Bounds from closed walks for the mass-imbalanced Hubbard model on a chain with hexagons and five sites per cell at n = 1

Spin-½ electrons move on an infinite one-dimensional lattice with sites A, B, C, D and E in each cell. Each cell's bonds, with the far end's cell offset in brackets, are of four types:
  α: A–B
  β: B–C
  γ: C–D, C–E
  δ: D–E(1), E–D(1)
Coordination numbers are 1 for A, 2 for B, and 3 for C, D and E.

  H = Σ_bonds [−t↑ T↑_ij − t↓ T↓_ij] + Σ_sites U d_i,

with T↑_ij = c†_i↑ c_j↑ + h.c., T↓_ij = c†_i↓ c_j↓ + h.c., n_i = n_i↑ + n_i↓ and d_i = n_i↑ n_i↓. Here t↑ = 1, t↓ = 0.6 and U = 2. There is n = 1 electron per site, with any magnetization, and e is the ground-state energy per site. What do closed walks prove about e and ⟨d⟩?

Bounds are rounded outwards (lower ones down, upper ones up). Gaps come from the printed bounds, as does the percentage after “at least”, which is rounded down.

The Langer–Mattis bound. The lattice is bipartite, so averaging over particle–hole conjugation makes every ⟨n_iσ⟩ = ½. Then b_iσ = (2n_i,−σ − 1)c_iσ has {b, b†} = 1 and ⟨{c, b†}⟩ = 0, so c and b obey Pauli's principle as two orbitals would. Since d = (c†b + b†c)/4 + n_σ/2, H is quadratic in them apart from U/4 per site, and a level ε of the spin-up hopping matrix gives the block [[ε, 0.3125], [0.3125, 0]] for spin up and 0.6 times that for spin down, with U shared in the ratio of the hoppings. Filling the negative levels gives
  e ≥ 0.5 − avg √(0.64ε² + 0.25),
where avg is the mean over that matrix's spectrum. The Fermi sea of the mean hopping in a staggered magnetic field ±Δ has ⟨d_i⟩ = ¼ − m_i², m_i being its staggered shift of ⟨n_i↑⟩. With |U|m² ≥ 2Δm − Δ²/|U|,
  e ≤ 0.5 + Δ²/2 − avg √(0.64ε² + Δ²).

At wave number k the levels solve ε⁵ − (6 + 2 cos 2k)ε³ + (4 cos k)ε² + (6 + 4 cos 2k)ε − 4 cos k = 0. Let w count the walks of j steps to each site. Then Σw², averaged over the start, is M_2j = avg ε^2j.
  From A, by j:
    1: 1 on B. Σw² = 1.
    2: 1 on A, C. Σw² = 2.
    3: 2 on B; 1 on D, E. Σw² = 6.
    4: 4 on C; 2 on A; 1 on D(−1), E(−1), D(1), E(1). Σw² = 24.
    5: 6 on B, D, E; 2 on C(−1), C(1); 1 on D(−2), E(−2), D(2), E(2). Σw² = 120.
    6: 18 on C; 9 on D(−1), E(−1), D(1), E(1); 6 on A; 2 on C(−2), B(−1), B(1), C(2); 1 on D(−3), E(−3), D(3), E(3). Σw² = 704.
  From B, by j:
    1: 1 on A, C. Σw² = 2.
    2: 2 on B; 1 on D, E. Σw² = 6.
    3: 4 on C; 2 on A; 1 on D(−1), E(−1), D(1), E(1). Σw² = 24.
    4: 6 on B, D, E; 2 on C(−1), C(1); 1 on D(−2), E(−2), D(2), E(2). Σw² = 120.
    5: 18 on C; 9 on D(−1), E(−1), D(1), E(1); 6 on A; 2 on C(−2), B(−1), B(1), C(2); 1 on D(−3), E(−3), D(3), E(3). Σw² = 704.
    6: 36 on D, E; 24 on B; 20 on C(−1), C(1); 12 on D(−2), E(−2), D(2), E(2); 2 on C(−3), B(−2), A(−1), A(1), B(2), C(3); 1 on D(−4), E(−4), D(4), E(4). Σw² = 4572.
  From C, by j:
    1: 1 on B, D, E. Σw² = 3.
    2: 3 on C; 1 on D(−1), E(−1), A, D(1), E(1). Σw² = 14.
    3: 5 on D, E; 4 on B; 2 on C(−1), C(1); 1 on D(−2), E(−2), D(2), E(2). Σw² = 78.
    4: 14 on C; 8 on D(−1), E(−1), D(1), E(1); 4 on A; 2 on C(−2), B(−1), B(1), C(2); 1 on D(−3), E(−3), D(3), E(3). Σw² = 488.
    5: 30 on D, E; 18 on C(−1), B, C(1); 11 on D(−2), E(−2), D(2), E(2); 2 on C(−3), B(−2), A(−1), A(1), B(2), C(3); 1 on D(−4), E(−4), D(4), E(4). Σw² = 3284.
  From D (and likewise E), by j:
    1: 1 on E(−1), C, E(1). Σw² = 3.
    2: 3 on D; 1 on D(−2), C(−1), B, E, C(1), D(2). Σw² = 15.
    3: 5 on E(−1), C, E(1); 2 on D(−1), D(1); 1 on E(−3), C(−2), B(−1), A, B(1), C(2), E(3). Σw² = 90.
    4: 15 on D; 9 on E; 8 on C(−1), C(1); 7 on D(−2), D(2); 6 on B; 3 on E(−2), E(2); 1 on D(−4), C(−3), B(−2), A(−1), A(1), B(2), C(3), D(4). Σw² = 594.
Carried on to j = 6, this gives M_2 = (1 + 2 + 3 + 2 × 3)/5 = 2.4, M_4 = (2 + 6 + 14 + 2 × 15)/5 = 10.4, M_6 = (6 + 24 + 78 + 2 × 90)/5 = 57.6, M_8 = (24 + 120 + 488 + 2 × 594)/5 = 364, M_10 = 2478.4 and M_12 = 17614.4.

In x = ε², the square root has negative even derivatives and positive odd ones. So Gauss's quadrature overestimates its mean, and Radau's, with an extra node at x = 0, underestimates it.
  One Gauss node, at M_2: e ≥ 0.5 − √(0.64 × 2.4 + 0.25) ≥ −0.8365.
  One Radau node, at M_4/M_2 = 13/3 with weight M_2²/M_4 = 36/65, and Δ = 0.6: 0.5 + 0.18 − (29/65) × 0.6 − (36/65)√(0.64 × 13/3 + 0.36) gives e ≤ −0.5680.
More nodes are zeros of the orthogonal polynomials P_(j+1) = εP_j − a_j P_(j−1), with a_j = 2.4, 29/15, 235/87, 2853/1363, 88247/44697, ≈1.5201. Numbers marked ≈ are rounded from exact fractions, which the later steps use. Each sum is of weight × square root, and its bound is certified from unrounded values.
  Gauss, to M_6: 29x² − 204x + 188 = 0 at 1.09067 and 5.94381; 0.73021 × 0.97367 + 0.26979 × 2.01346 ≈ 1.25419, so e ≥ −0.7542.
  Radau, to M_8, Δ = 0.54: 47x² − 429x + 731 = 0 at 2.26702 and 6.86064; 0.26019 × 0.54000 + 0.58245 × 1.32004 + 0.15736 × 2.16389 ≈ 1.24987, so e ≤ −0.6040.
  Gauss, to M_10: 951x³ − 10558x² + 27999x − 12172 = 0 at 0.53894, 3.24542 and 7.31764; 0.47952 × 0.77131 + 0.40939 × 1.52547 + 0.11109 × 2.22110 ≈ 1.24111, so e ≥ −0.7412.
  Radau, to M_12, Δ = 0.49: 3043x³ − 38409x² + 131812x − 110891 = 0 at 1.25394, 3.88208 and 7.48606; 0.16880 × 0.49000 + 0.44400 × 1.02109 + 0.29282 × 1.65065 + 0.09438 × 2.24303 ≈ 1.23112, so e ≤ −0.6110.
Walks of 16 steps give −0.7392 ≤ e ≤ −0.6129, and of 24 steps give −0.7385 ≤ e ≤ −0.6136, and of 32 steps give −0.7384 ≤ e ≤ −0.6137, in <0.1 s. By Radau's rule the lower formula is at most −0.7383.

Anderson's bound instead spreads one cell of H − μN over equivalent terms of an operator h on the sites A0 B0 C0 D0 E0 D1 (I) and D0 A1 B1 C1 E1 D2 (II), numbered from 1, and takes its lowest level over all particle numbers. Sites are named by position, so B1 is site B of cell 1. The best weights, at μ = 1, round to
  h on I = −0.04 T↓_12 − 0.15 T↓_23 − 0.16 T↓_34 − 0.16 T↓_35 − 0.01 T↓_56 − 0.09 T↑_12 − 0.29 T↑_23 − 0.3 T↑_34 − 0.3 T↑_35 − 0.01 T↑_56 + 0.16 d_1 + 0.23 d_2 + 1.09 d_3 + 0.05 d_4 + 0.08 d_5 − 0.01 d_6 − 0.08 n_1 − 0.11 n_2 − 0.55 n_3 − 0.03 n_4 − 0.04 n_5 + 0.01 n_6.
  h on II = −0.56 T↓_23 − 0.45 T↓_34 − 0.88 T↓_45 − 1.19(T↓_15 + T↓_56)/2 − 0.91 T↑_23 − 0.71 T↑_34 − 1.4 T↑_45 − 1.99(T↑_15 + T↑_56)/2 + 1.84 d_2 + 1.77 d_3 + 0.91 d_4 + 3.88 d_5 − 0.92 n_2 − 0.89 n_3 − 0.45 n_4 − 1.94 n_5.
With 0, 1, 2, … electrons the lowest levels are about 0.00, −0.88, −1.17, −1.31, −1.367, −1.388, −1.386, −1.379, −1.362, −1.30, −1.16, −0.87, 0.00 on I; 0.00, −3.29, −5.19, −6.55, −7.38, −7.491, −7.491, −7.491, −7.38, −6.55, −5.19, −3.30, 0.00 on II. The proved minima give e ≥ [−1.3881 − 7.4909 + 1 × 5]/5 = −0.7758. A separate certificate, not shown, has less rounded coefficients, and its own minima over all particle numbers give −0.7752.
Below, U varies, and the best bounds' gap is relative to |upper bound|.
U | Langer–Mattis | cluster | upper bound | gap
0.5 | −0.9865 | −1.0541 | −0.9729 | 1.4%
1 | −0.8899 | −0.9504 | −0.8482 | 4.9%
2 | −0.7384 | −0.7752 | −0.6137 | 20%
4 | −0.5388 | −0.5309 | −0.3580 | 48%
8 | −0.3362 | −0.2949 | −0.1884 | 57%
The cluster is better at U = 4 and 8. At large U the two formulas tend to −3.072/|U| and −1.536/|U|.

At U = 2, a matrix-product state of bond dimension 100 improves the upper bound to −0.6817, so at least 54% of the gap between the two 32-step bounds lies on the upper side. Thus −0.7384 ≤ e ≤ −0.6817. The lower bound comes from walks of 32 steps, by a separate certificate that is not shown. Since e is concave in U with slope ⟨d⟩, the chord to U = 4 gives ⟨d⟩ ≥ (−0.5309 + 0.6817)/2 ≥ 0.075, and that to U = 0.5 gives ⟨d⟩ ≤ (−0.6817 + 0.9865)/1.5 ≤ 0.204. Uncertified, the lower formula's slope is 0.130, and the best trial state has 0.160.